Bazley's bounds for two particles on a sphere around a magnetic monopole, with dipolar repulsion

Two charged particles on a sphere that is pierced evenly by one flux quantum have H = ½(π₁² + π₂²) + V, with V = 20/r³ along the chord r, for unit radius. The π are kinetic momenta, every Landau level is kept, and there is no Zeeman term. E is the lowest level with total angular momentum 0, whose states are spatially antisymmetric.

Bounds are rounded outwards (lower ones down, upper ones up); a tiny safety margin can shift even round values. Gaps come from the printed numbers.

Write the state as f(r) times the free state in the lowest Landau level. On f, H = 1/2 + K + V, and means ⟨…⟩ have the weight r³ on [0, 2]. Here Krᵏ = ¼k(k + 4) rᵏ − k(k + 2) rᵏ⁻², so Kr² = −8 + 3r² and Kr⁴ = −24r² + 8r⁴. ⟨Krᵏ⟩ = 0 and ⟨r⟩ = 8/5 give ⟨r⁻³⟩ = 1/2, ⟨r⁻¹⟩ = 2/3, ⟨r²⟩ = 8/3, ⟨r³⟩ = 32/7, ⟨r⁴⟩ = 8, ⟨r⁵⟩ = 128/9, ⟨r⁶⟩ = 128/5, ⟨r⁷⟩ = 512/11, ⟨r⁸⟩ = 256/3, ⟨r⁹⟩ = 2048/13 and ⟨r¹¹⟩ = 8192/15.

K has eigenfunctions f₀ = 1, f₁ = 1 − (3/8)r² and f₂ = 1 − r² + (5/24)r⁴, at 0, 3 and 8, and ⟨f₁²⟩ = ⟨1 − (3/4)r² + (9/64)r⁴⟩ = 1 − 2 + 9/8 = 1/8 and ⟨f₂²⟩ = ⟨1 − 2r² + (17/12)r⁴ − (5/12)r⁶ + (25/576)r⁸⟩ = 1 − 16/3 + 34/3 − 32/3 + 100/27 = 1/27. If P projects on the first n, Schwarz's inequality gives Bazley's V ≥ P(PV⁻¹P)⁻¹P. K plus this smaller operator is an n × n matrix with all other levels untouched, so its levels are lower bounds. V⁻¹ = r³/20 needs
⟨f₀|r³|f₀⟩ = ⟨r³⟩ = 32/7
⟨f₀|r³|f₁⟩ = ⟨r³ − (3/8)r⁵⟩ = 32/7 − 16/3 = −16/21
⟨f₁|r³|f₁⟩ = ⟨r³ − (3/4)r⁵ + (9/64)r⁷⟩ = 32/7 − 32/3 + 72/11 = 104/231
⟨f₀|r³|f₂⟩ = ⟨r³ − r⁵ + (5/24)r⁷⟩ = 32/7 − 128/9 + 320/33 = 32/693
⟨f₁|r³|f₂⟩ = ⟨r³ − (11/8)r⁵ + (7/12)r⁷ − (5/64)r⁹⟩ = 32/7 − 176/9 + 896/33 − 160/13 = −1264/9009
⟨f₂|r³|f₂⟩ = ⟨r³ − 2r⁵ + (17/12)r⁷ − (5/12)r⁹ + (25/576)r¹¹⟩ = 32/7 − 256/9 + 2176/33 − 2560/39 + 640/27 = 3488/27027.
Normalized, V⁻¹ ≈ [[0.2286, −0.1077, 0.01200], [−0.1077, 0.1801, −0.1031], [0.01200, −0.1031, 0.1742]], which is inverted before rounding.
n = 1 gives the level 20/(32/7) ≈ 4.375, but f₁ stays at 3, so only E − 1/2 ≥ 3.
For n = 2, inverting and adding K gives [[6.094, 3.646], [3.646, 10.734]], with lowest eigenvalue 8.414 − √(2.32² + 3.646²) ≈ 4.092 < 8, so E − 1/2 ≥ 4.092.
For n = 3, inverting and adding K gives [[7.0093, 5.9248, 3.0235], [5.9248, 16.4063, 7.5255], [3.0235, 7.5255, 17.9849]], with lowest eigenvalue 4.114 < 15, so E − 1/2 ≥ 4.114.

From above, ⟨1/r³ − (3/8)/r⟩ = 1/2 − 1/4 = 1/4 and ⟨1/r³ − (3/4)/r + (9/64)r⟩ = 1/2 − 1/2 + 9/40 = 9/40 give the Ritz matrix [[10.000, 14.142], [14.142, 39.000]], with lowest eigenvalue 24.5 − √(14.5² + 14.142²) ≈ 4.245. Here are the bounds on E − 1/2, with gaps relative to V's shift of this level, about 4.12.
n | lower | upper | gap
1 | 3.000 | 10.001 | 170%
2 | 4.092 | 4.246 | 3.7%
4 | 4.11581 | 4.11616 | 0.0085%
8 | 4.1159797 | 4.1159814 | 4.1×10⁻⁵%
16 | 4.11598007229 | 4.11598007281 | 1.3×10⁻⁸%
Altogether 4.61598007229 ≤ E ≤ 4.61598007281.